Stretching zero-point energy of fluorodisilane

Consider the 7 bonds of fluorodisilane (SMILES F[SiH2][SiH3]), leaving out all other motion: 1 is Si–F (1.635 Å, a = 1.75 Å⁻¹); 2 is Si–Si (2.354 Å, a = 1.19 Å⁻¹); 3 is Si–H (1.491 Å, a = 1.48 Å⁻¹); 4 is Si–H (1.491 Å, a = 1.48 Å⁻¹); 5 is Si–H (1.492 Å, a = 1.46 Å⁻¹); 6 is Si–H (1.492 Å, a = 1.46 Å⁻¹); 7 is Si–H (1.494 Å, a = 1.47 Å⁻¹). With Δrᵢ a bond's extension and aᵢ its Morse parameter, let xᵢ = aᵢΔrᵢ ∈ ℝ, pᵢ = −i∂/∂xᵢ and yᵢ = 1 − exp(−xᵢ). Wilson's kinetic matrix and B3LYP/def2-SVP force constants, rounded and without couplings under 0.4%, give symmetric matrices g and f. In cm⁻¹, H = p·gp + y·fy, with

p·gp = 4.56p₁² + 1.71p₂² + 38(p₃² + p₄²) + 36.9(p₅² + p₆²) + 37.4p₇² − 0.8p₁p₂ − 0.97p₁p₃ − 0.96p₁p₄ − 0.78(p₂p₃ + p₂p₄) − 0.73(p₂p₅ + p₂p₆) − 0.68p₂p₇ − 0.86p₃p₄ − 0.84(p₅p₆ + p₅p₇ + p₆p₇),
y·fy = 42900y₁² + 29700y₂² + 32700(y₃² + y₄²) + 33600(y₅² + y₆²) + 32900y₇² + 1800y₁y₂ + 1200(y₁y₃ + y₁y₄) + 410(y₁y₅ + y₁y₆) + 550(y₂y₃ + y₂y₄) + 480(y₂y₅ + y₂y₆) + 590y₂y₇ + 540y₃y₄ + 530(y₅y₆ + y₅y₇) + 520y₆y₇.

Bound its lowest eigenvalue E. All claims are about this model, not about experiment.

Bounds, including any figure marked "at least", are rounded outwards (lower ones down, upper ones up); within lower bounds, ε and d·η/2 are rounded up, and the bonds' energies down. The percentages below come from the printed numbers.

Uncoupled, each bond would be a Morse oscillator with energy √(gᵢᵢfᵢᵢ) − gᵢᵢ/4, in all 441.154 + 224.932 + 1105.220 + 1105.220 + 1104.256 + 1104.256 + 1099.911 = 6184.949. Since |2gᵢⱼpᵢpⱼ| ≤ ε(gᵢᵢpᵢ² + gⱼⱼpⱼ²) for ε = |gᵢⱼ|/√(gᵢᵢgⱼⱼ), and likewise for f, paying for the cross terms leaves the shares (0.782, 0.623, 0.902, 0.902, 0.93, 0.93, 0.933) of the gᵢᵢ and (0.928, 0.93, 0.965, 0.965, 0.97, 0.97, 0.974) of the fᵢᵢ. So E ≥ 375.88 + 171.27 + 1031.42 + 1031.42 + 1048.99 + 1048.99 + 1048.71 = 5756.68, and with one quantum in bond 2 the next level is at least 6097.62.

Completing a square with any vector field F(x) gives p·gp ≥ div F − F·g⁻¹F. Take F = N(y − η) for a matrix N with diagonal d, so that div F = Σdᵢ(1 − yᵢ), and put η = f⁻¹d/2. What remains is a quadratic form, and

E ≥ tr N − d·η/2 whenever f − Nᵀg⁻¹N ⪰ 0.

For N = diag(404.9, 157.9, 1090, 1090.1, 1097.7, 1097.6, 1093.2) that matrix has the pivots 6040, 13500, 1020, 780, 698, 528, 0.477, and E ≥ 6031.4 − 45.43. The choice N = √(gf) makes the matrix vanish. Its trace is half the sum of the harmonic frequencies 442.6, 884.5, 2214.4, 2225.2, 2226.5, 2230.8, 2232.7, which before their rounding is at least 6228.352. It has d = (440.91, 222.69, 1114.49, 1114.49, 1113.33, 1113.33, 1109.11) and η = (0.00445, 0.00288, 0.0168, 0.0168, 0.0163, 0.0163, 0.0166), whose unrounded values give d·η/2 ≤ 47.316.

From above, take the product of exp(−bᵢ(1 − mᵢ)xᵢ + bᵢyᵢ), with b = (96.99, 131.8, 29.33, 29.33, 30.18, 30.18, 29.66) and means ⟨y⟩ = m = (0.00447, 0.00292, 0.0168, 0.0168, 0.0163, 0.0163, 0.0166). Its energy is 3069.25 (kinetic) + 3069.26 (variances) + 47.46 (m·fm). Ritz's method multiplies it by polynomials in y. Each distance below is to the best opposite bound, 6181.036 or 6181.049, relative to the anharmonic correction 47.316.

method | bound | distance | time
N diagonal | ≥ 5985.97 | 412% | 30 ms
N on bonds that meet (31 entries) | ≥ 6177.8 | 6.9% | 50 ms
N full (49 entries) | ≥ 6181.036 | 0.027% | 20 ms
degree 0 (1 function) | ≤ 6186.0 | 10% | 70 ms
degree 2 (36 functions) | ≤ 6181.116 | 0.17% | 70 ms
degree 4 (330 functions) | ≤ 6181.049 | 0.027% | 90 ms
degree 6 (1716 functions) | ≤ 6181.049 | 0.027% | 100 ms

Temple's inequality cannot start, since 6097.62 is 83.4 below the trial energy. So 6181.036 ≤ E ≤ 6181.049 for fluorodisilane, and the uncoupled value is too high by at least 3.8.

Forcing some entries of N to zero, and maximizing its trace again, shows what the 5 kinds of pair with the largest |NᵢⱼNⱼᵢ| are worth; the loss is the fall in the lower bound. Couplings are relative to the geometric mean of the diagonal, and the correlation of the y's is the Ritz state's.

pairs | bonds | in g | in f | correlation | loss
(1,2) | Si–F, Si–Si | −0.143 | 0.025 | −0.081 | 39
(2,5) | Si–Si, Si–H | −0.046 | 0.008 | −0.020 | 18
(2,6) | Si–Si, Si–H | −0.046 | 0.008 | −0.020 | 18
(2,3) | Si–Si, Si–H | −0.048 | 0.009 | −0.021 | 19
(2,4) | Si–Si, Si–H | −0.048 | 0.009 | −0.021 | 19

For other masses, recalculate the full N, and the Ritz value at degree 6 with b and m adapted to the new g. A deuteron on bond 3 makes g₃₃ = 19.69 and 5872.746 ≤ E ≤ 5872.759. A deuteron on bond 4 makes g₄₄ = 19.69 and 5872.751 ≤ E ≤ 5872.763. A deuteron on bond 5 makes g₅₅ = 19.09 and 5872.555 ≤ E ≤ 5872.567. A deuteron on bond 6 makes g₆₆ = 19.09 and 5872.556 ≤ E ≤ 5872.568. A deuteron on bond 7 makes g₇₇ = 19.34 and 5873.652 ≤ E ≤ 5873.664. These brackets do not decide which site is lowest.

Gaps and ratios use the printed bounds unless stated. Intermediate decimals and uncertified values are each rounded from full precision. The final lower bound is that of the full N, kept to eight decimals.